Forces and potentials from energy bounds for ¹A₁, ³B₂ and ¹B₂ in He₄⁶⁺ (cis chain, R = 1.25 bohr)

Two electrons move in the continuum around fixed nuclei: He(1), He(2), He(3) and He(4) form a chain with bonds R, bond angles of 120° and a dihedral angle of 0°, where R = 1.25. In atomic units Ĥ = h₁ + h₂ + 1/r₁₂, with h = −∇²/2 − 2/r_He(1) − 2/r_He(2) − 2/r_He(3) − 2/r_He(4). Energies omit the nuclear repulsion, 3·4/1.25 + 2·4/2.165 + 4/2.5 ≈ 14.895. The point group is C2v, with He(1) at (0, −1.25, 0.54), He(2) at (0, −0.63, −0.54), He(3) at (0, 0.63, −0.54) and He(4) at (0, 1.25, 0.54). In each of the sectors ¹A₁ (totally symmetric), ³B₂ (transforming like y) and ¹B₂, the levels are E₀ ≤ E₁ ≤ …, with each multiplet counted once. What does an enclosure of E₀ prove about the exact state?

Bounds are rounded outwards (lower ones and ρ down, upper ones up), and the factor 2λ + 2c − s is rounded up. Relative widths come from the printed numbers.

Certified lower bounds on the levels of h include −6.603 (1a₁), −5.738 (1b₂), −4.991 (2a₁) and −4.364 (2b₂). Their sums bound the levels of Ĥ, as the repulsion is positive. Bazley's projection, 1/r₁₂ ≥ (Q r₁₂ Q)⁻¹ with Q spanned by the pairs of 28 orbitals, restores part of it:

sector | some low configurations without repulsion | Bazley's E₀ ≥ | Bazley's E₁ ≥
¹A₁ | (1a₁)² −13.206, 1a₁ 2a₁ −11.594, (1b₂)² −11.476 | −12.281 | −10.844
³B₂ | 1a₁ 1b₂ −12.341, 1a₁ 2b₂ −10.967, 1b₂ 2a₁ −10.729 | −11.737 | −10.322
¹B₂ | 1a₁ 1b₂ −12.341, 1a₁ 2b₂ −10.967, 1b₂ 2a₁ −10.729 | −11.358 | −10.283

A normalized ψ of K correlated Gaussians has λ = ⟨Ĥ⟩ and r = (Ĥ − λ)ψ. Even with half its kinetic energy, h is certified to stay above −9.2. So with T the electrons' kinetic energy and any s > 0, Ĥ + c ≥ (T + s)/2 for c = 18.4 + s/2. Given ρ ≤ E₁ and μ ≥ ⟨r|(Ĥ + c)⁻¹|r⟩, the weighted Temple inequality bounds λ − E₀ by ε = μ(ρ + c)/(ρ − λ). Where Bazley's bound on E₀ is closer, ε is the distance to that. The part χ of ψ orthogonal to the exact state lies above ρ and has ⟨χ|Ĥ − E₀|χ⟩ ≤ ε, so ‖χ‖² ≤ b = ε/(ρ − λ) and ⟨χ|T|χ⟩ ≤ τ = 2ε + (2λ + 2c − s)b. By hydrogen's inequality ⟨χ|1/r|χ⟩ ≤ ‖χ‖‖∇χ‖, its 1/r₁₂ is at most √(bτ), and its Σ1/r over both electrons twice that. For an operator A ≥ 0, √⟨A⟩ obeys the triangle inequality, so the exact mean lies between the two values (√⟨ψ|A|ψ⟩ ± √⟨χ|A|χ⟩)², once the larger is divided by 1 − b. Each step is rounded outwards, with μ covering the rounding of λ, and each ± has one more unit in its last digit for the rounding of the root before it.

¹A₁ has ρ = −10.844, s = 2 and c = 19.4. Some smaller bases give:

K | λ | μ | ε | b | τ | √(T in ψ) ± √τ | exact T
32 | −12.2336 | 0.00707 | 0.0436 | 0.0314 | 0.475 | 1.940 ± 0.691 | [1.5, 7.2]
64 | −12.23587 | 0.00108 | 0.00664 | 0.00478 | 0.0723 | 1.942 ± 0.270 | [2.7, 5.0]
128 | −12.236216 | 0.000120 | 0.000738 | 0.000531 | 0.00803 | 1.9417 ± 0.0898 | [3.42, 4.13]

At K = 256 (110 s), λ = −12.2362540 and μ = 1.55×10⁻⁵. Rounding up, ε = 0.0000953, b = 0.0000953/1.3922540 = 6.85×10⁻⁵, τ = 2·0.0000953 + 12.33·6.85×10⁻⁵ = 0.00104 and √(bτ) = 0.000267.

A | mean in ψ | its root ± √(bound in χ) | exact mean | relative width
T | 3.77028 | 1.9417 ± 0.0324 | [3.64, 3.90] | 6.9%
1/r₁₂ | 0.85779 | 0.9262 ± 0.0165 | [0.827, 0.889] | 7.2%
Σ1/r_He(1) | 1.56714 | 1.2519 ± 0.0233 | [1.50, 1.63] | 8.3%
Σ1/r_He(2) | 2.64894 | 1.6276 ± 0.0233 | [2.57, 2.73] | 6.0%

³B₂ has ρ = −10.322, s = 5 and c = 20.9. Some smaller bases give:

K | λ | μ | ε | b | τ | √(T in ψ) ± √τ | exact T
32 | −11.7200 | 0.00492 | 0.0170 | 0.0122 | 0.197 | 2.140 ± 0.445 | [2.8, 6.8]
64 | −11.72200 | 0.000721 | 0.00545 | 0.00390 | 0.0631 | 2.140 ± 0.253 | [3.5, 5.8]
128 | −11.722276 | 8.04×10⁻⁵ | 0.000608 | 0.000435 | 0.00703 | 2.1404 ± 0.0840 | [4.22, 4.96]

At K = 256 (100 s), λ = −11.7223032 and μ = 1.07×10⁻⁵. Rounding up, ε = 0.0000809, b = 0.0000809/1.4003032 = 5.78×10⁻⁵, τ = 2·0.0000809 + 13.36·5.78×10⁻⁵ = 0.000935 and √(bτ) = 0.000233.

A | mean in ψ | its root ± √(bound in χ) | exact mean | relative width
T | 4.58122 | 2.1404 ± 0.0307 | [4.45, 4.72] | 5.9%
1/r₁₂ | 0.59129 | 0.7690 ± 0.0154 | [0.567, 0.616] | 8.3%
Σ1/r_He(1) | 1.78559 | 1.3363 ± 0.0217 | [1.72, 1.85] | 7.3%
Σ1/r_He(2) | 2.43811 | 1.5614 ± 0.0217 | [2.37, 2.51] | 5.7%

¹B₂ has ρ = −10.283, s = 5 and c = 20.9. Some smaller bases give:

K | λ | μ | ε | b | τ | √(T in ψ) ± √τ | exact T
32 | −11.2875 | 0.00782 | 0.0705 | 0.0702 | 1.14 | 2.10 ± 1.08 | [1.0, 10.9]
64 | −11.2906 | 0.00115 | 0.0122 | 0.0122 | 0.198 | 2.097 ± 0.446 | [2.7, 6.6]
128 | −11.29108 | 0.000138 | 0.00146 | 0.00145 | 0.0236 | 2.097 ± 0.155 | [3.7, 5.1]

At K = 256 (100 s), λ = −11.291137 and μ = 1.81×10⁻⁵. Rounding up, ε = 0.000191, b = 0.000191/1.008137 = 0.000190, τ = 2·0.000191 + 14.22·0.000190 = 0.00309 and √(bτ) = 0.000767.

A | mean in ψ | its root ± √(bound in χ) | exact mean | relative width
T | 4.39916 | 2.0974 ± 0.0557 | [4.16, 4.64] | 11%
1/r₁₂ | 0.91042 | 0.9542 ± 0.0278 | [0.85, 0.97] | 13%
Σ1/r_He(1) | 1.81524 | 1.3473 ± 0.0393 | [1.71, 1.93] | 12%
Σ1/r_He(2) | 2.33494 | 1.5281 ± 0.0393 | [2.21, 2.46] | 11%

The total energy E is E₀ ∈ [λ − ε, λ] plus the centres' own [14.8950, 14.8951]. The virial theorem gives the force on a uniform stretch, −R dE/dR = E + ⟨T⟩:

state | E | E + ⟨T⟩ | dE/dR | the frame tends to
¹A₁ | [2.6586, 2.6589] | [6.2986, 6.5589] | [−5.25, −5.03] | expand
³B₂ | [3.1726, 3.1728] | [7.6226, 7.8928] | [−6.32, −6.09] | expand
¹B₂ | [3.6036, 3.6040] | [7.7636, 8.2440] | [−6.60, −6.21] | expand

The exact means are ordered (with overlapping ones in braces) as follows.
T: ¹A₁ < {¹B₂, ³B₂}
1/r₁₂: ³B₂ < {¹A₁, ¹B₂}
Σ1/r_He(1): ¹A₁ < {¹B₂, ³B₂}
Σ1/r_He(2): {¹B₂, ³B₂} < ¹A₁